Pairing of 8 active neutrons in the orbits above ⁴⁰Ca: quasi-spin bounds

Above a frozen core, the model keeps four levels (f7/2, p3/2, p1/2, f5/2) at ε = 0, 2.1, 4, 6.5 MeV, with room for Ω = 4, 2, 1, 3 time-reversed pairs. All 8 neutrons are paired (seniority 0). With p_j pairs in level j, and S₊ = Σ S_j₊ creating a pair in any state,
H = 4.2 p₂ + 8 p₃ + 13 p₄ − G S₊S₋, G = 0.3 MeV.
Bound the lowest energy E in this sector.

Bounds are rounded outwards (lower ones down, upper ones up), and the terms that go into them to the safe side. Gaps come from the printed numbers, unless stated otherwise.

The levels are quasi-spins 2, 1, 1/2, 3/2, with S_j₊S_j₋ = p_j(Ω_j − p_j + 1). The Fermi sea p = (4, 0, 0, 0) gives E ≤ 0 − 0.3·(4·1) = −1.2. The total quasi-spin is ≤ 5, so its Casimir gives S₊S₋ ≤ 4·7 = 28 and E ≥ 0 − 0.3·28 = −8.4. The state φ that attains 28 fills each level to 2/5, and has energy (2/5)·55.4 − 8.4 ≤ 13.760.

Schur complement. The state φ draws 4 of 10 places without replacement, so its energy variance is (4·6/9)·[606.28/10 − (55.4/10)²] ≤ 79.8304. Orthogonal to φ the quasi-spin is ≤ 4, so S₊S₋ ≤ 3·6 and H ≥ 0 − 0.3·18 = −5.4. The lower root of (13.76 − E)(−5.4 − E) = 79.8304 gives E ≥ −8.920.

Barta. No off-diagonal element of H is positive, so E is at least the least local energy Hψ/ψ of any ψ > 0. With the amplitude Π x_j^p_j on each placement of the 4 pairs, Hψ/ψ = Σ 2ε_j p_j − G[4 + (Σ p_j/x_j)(Σ (Ω_j − p_j) x_j)]. For x = 1, 0.201, 0.188, 0.114, the five lowest of the 20 fillings p and the highest are
(4, 0, 0, 0): 0 − 0.3·(4 + 4·0.932) ≥ −2.319
(0, 2, 1, 1): 29.4 − 0.3·(4 + 24.0414·4.228) ≥ −2.295
(0, 2, 0, 2): 34.4 − 0.3·(4 + 27.49411·4.302) ≥ −2.284
(2, 2, 0, 0): 8.4 − 0.3·(4 + 11.9503·2.53) ≥ −1.871
(3, 1, 0, 0): 4.2 − 0.3·(4 + 7.9752·1.731) ≥ −1.142
(2, 0, 0, 2): 26 − 0.3·(4 + 19.54386·2.704) ≥ 8.946
So E ≥ −2.319.

Pair vibrations (RPA). Close the lowest level, with four pairs and energy 0. Let b = S_j₋/√Ω_j above and S_j₊/√Ω_j below. Then b†b is at most the number of excitations and [b, b†] ≤ 1, so Bogoliubov's sum of squares for true bosons, if stable, still bounds H from below. The modes solve
4/z + 2/(4.2 − z) + 1/(8 − z) + 3/(13 − z) = 1/0.3.
At z = 2.0295 the left side is at most 1.970929 + 0.921447 + 0.167491 + 0.273461 < 1/0.3, so this chemical potential is stable, and the root below that is ≤ 2.0295. Its shift from the closed level gives the zero-point energy, so E ≥ 0 − (2.0295 − 0) ≥ −2.030.

Cauchy–Schwarz. With weights w = 0.7047, 0.1792, 0.042, 0.0741 of sum 1, S₊S₋ ≤ Σ S_j₊S_j₋/w_j, so H ≥ Σ f_j(p_j) with convex f_j:
f₁ = −(0.3/0.7047) p(5 − p), increments −1.703, −0.851, 0, 0.851
f₂ = 4.2 p − (0.3/0.1792) p(3 − p), increments 0.852, 4.200
f₃ = 8 p − (0.3/0.042) p(2 − p), increments 0.857
f₄ = 13 p − (0.3/0.0741) p(4 − p), increments 0.854, 8.951, 17.049
The 4 smallest increments end at 0.851 (next: 0.852) and give p = (4, 0, 0, 0), so E ≥ −1.7029 + 0 + 0 + 0 ≥ −1.7029.

The projected BCS state (S₁₊ + 0.11 S₂₊ + 0.058 S₃₊ + 0.035 S₄₊)⁴|0⟩/4! has a squared norm of about 1.13, the t⁴ coefficient of (1 + t)⁴ (1 + 0.0121 t)² (1 + 0.003364 t) (1 + 0.001225 t)³. It has ⟨p⟩ ≈ 3.89, 0.0884, 0.0124, 0.0136 and, from unrounded values, Σ 2ε_j⟨p_j⟩ ≤ 0.64795 and ⟨S₊S₋⟩ ≥ 7.67133, so E ≤ 0.64795 − 0.3·7.67133 ≤ −1.6534. Barta's least and greatest local energies Hψ/ψ for a converged ψ > 0 (20 components, 10 ms) give −1.6621 ≤ E ≤ −1.6620, with ⟨p⟩ ≈ 3.88, 0.0983, 0.0127, 0.0138. That upper bound is a gain of 0.462 MeV on the sea, of which this projected state misses 1.9%.

The column G = 0.3 gives the gap from each lower bound above to −1.6620, as a share of that gain. The other two use their own gains, and retuned, unrounded bounds.
method | G = 0.075 | G = 0.3 | G = 1.2 | time
Casimir | 8657% | 1458% | 125% | <1 ms
Schur | 20765% | 1571% | 72% | <1 ms
Barta | 237% | 142% | 12% | 40 ms
bosons | 3.4% | 80% | 76% | 30 ms
Cauchy–Schwarz | 0.17% | 8.9% | 64% | 50 ms